Quantum bond vibrations in a C₁₆H₁₀²⁻ skeleton with one five-membered ring, two six-membered rings and one seven-membered ring

In a Su–Schrieffer–Heeger model without Coulomb terms, 18 π electrons in all, each of spin ½, move on 16 carbon atoms, bonded along 1–2–3–4–5–6–7–8–9–1, 2–7, 5–16–15–14–13–6, 8–10–11–12–13. The one-electron matrix h has −t on each of the 19 bonds, and each t is the coordinate of its own untruncated oscillator, with the potential (t − 1)²/κ and the quantum ω. In units of an unstrained bond's hopping, κ = 1 and ω = 0.2. Enclose the ground energy E, counted from the free oscillators' zero-point energy.

Bounds are rounded outwards (lower ones down, upper ones up), and both terms of a bond's energy are rounded so as to lower it. The tables' gaps come from the printed numbers.

At t = 1, det(x + h) = x¹⁶ − 19x¹⁴ + 143x¹² − 2x¹¹ − 551x¹⁰ + 20x⁹ + 1170x⁸ − 70x⁷ − 1369x⁶ + 104x⁵ + 828x⁴ − 66x³ − 219x² + 16x + 16. The occupied Hückel levels are −2.533, −2.034, −1.804, −1.273, −1.256, −1.147, −0.651, −0.411, 0.282, which before rounding give −21.657. A Lewis structure that doubles 1–9, 2–7, 3–4, 5–16, 6–13, 8–10, 11–12, at t = 2, gives E ≤ −7·3 = −21.

At any geometry the electrons' energy is at least −tr|X| + 2μ, with X = h − μ, and tr|X| ≤ tr(A + XA⁻¹X)/2 for every matrix A > 0. That is quadratic in the t's, so H lies above a set of softened harmonic oscillators. For μ = 0 and a diagonal A, each atom adds −A/2. A bond gains −ct², with c the mean of 1/A on its two atoms, and its ground energy is −c/(1 − κc) + (ω/2)(√(1 − κc) − 1).
A = 2.6, as in McClelland's bound, gives E ≥ −16·1.3 − 19(0.625 + 0.0216) = −33.0854. Better, take A = 2.4 on the ten atoms with two bonds and 2.8 on the six atoms with three bonds:
six bonds of type 2–2: c = 5/12, 1 − κc = 7/12, energy −0.7143 − 0.0237
eight bonds of type 2–3: c = 65/168, 1 − κc = 103/168, energy −0.6311 − 0.0217
five bonds of type 3–3: c = 5/14, 1 − κc = 9/14, energy −0.5556 − 0.0199
So E ≥ −(10·2.4 + 6·2.8)/2 − 6·0.738 − 8·0.6528 − 5·0.5755 = −32.9279.

From above, relaxing the bonds to t = 1 + κp, with p the bond order, moves the levels to −3.91, −3.22, −2.85, −2.13, −1.92, −1.81, −1.02, −0.71, 0.30, at an elastic cost of 6.451. From the unrounded levels, that determinant gives E ≤ −28.055, and mixing in states with one phonon and one electron–hole pair gives E ≤ −28.217 (20 ms). The unrounded levels' HOMO–LUMO gap goes from 0.447 to 1.007. The tables give upper minus lower bound relative to the upper bound's gain over Hückel, here 6.560. The choice A = |X|, with μ at the Fermi level, makes the inequality exact at one geometry. At the relaxed one its diagonal is 2.18, 2.52, 2.16, 2.18, 2.49, 2.37, 2.43, 2.47, 2.22, 2.01, 2.23, 1.93, 2.49, 2.10, 2.24, 2.11. The first two rows are worked above, and the last bound is a separate certificate with a full matrix A.
A | E ≥ | gap
a number | −33.0854 | 74%
by number of bonds | −32.9279 | 72%
|X| with every t ≈ 1.57 | no bound: the oscillators are unstable | undefined
|X| at the relaxed geometry | no bound: the oscillators are unstable | undefined
optimized (30 ms) | −28.838 | 9.5%

The optimized A leaves frequencies of 0.32 to 0.79 times ω. Against the determinant it loses 0.783, 8.1% of that in the potential's minimum and 91.9% in zero-point energy, while the phonon admixture gains 0.162. Uncertified:
bonds | Hückel p | relaxed t | mean t in the lower bound
1–2 | 0.57 | 1.58 | 1.56
1–9 | 0.63 | 1.64 | 1.65
2–3 | 0.51 | 1.45 | 1.46
2–7 | 0.52 | 1.54 | 1.52
3–4 | 0.77 | 1.82 | 1.77
4–5 | 0.51 | 1.44 | 1.46
5–6 | 0.58 | 1.64 | 1.58
5–16 | 0.52 | 1.51 | 1.51
6–7 | 0.46 | 1.41 | 1.43
6–13 | 0.49 | 1.47 | 1.46
7–8 | 0.54 | 1.57 | 1.52
8–9 | 0.62 | 1.63 | 1.59
8–10 | 0.37 | 1.29 | 1.37
10–11 | 0.74 | 1.80 | 1.71
11–12 | 0.56 | 1.52 | 1.56
12–13 | 0.52 | 1.53 | 1.50
13–14 | 0.60 | 1.61 | 1.58
14–15 | 0.62 | 1.61 | 1.62
15–16 | 0.71 | 1.73 | 1.68

one change | range of relaxed t | E ≥, relaxed A | E ≥, optimized A | E ≤ | gap
ω = 0.03 | as above | unstable | −28.188 | −28.082 | 1.6%
ω = 0.3 | as above | unstable | −29.187 | −28.286 | 14%
ω = 0.5 | as above | unstable | −29.842 | −28.407 | 21%
ω = 1 | as above | unstable | −31.317 | −28.649 | 38%
κ = 0.1 | 1.04 to 1.08 | −22.405 | −22.402 | −22.316 | 13%
κ = 0.2 | 1.07 to 1.16 | −23.145 | −23.136 | −22.975 | 12%
κ = 0.3 | 1.10 to 1.23 | −23.878 | −23.862 | −23.632 | 12%
κ = 1.2 | 1.33 to 2.00 | unstable | −30.244 | −29.527 | 9.1%
κ = 1.5 | 1.39 to 2.27 | unstable | −32.355 | −31.496 | 8.7%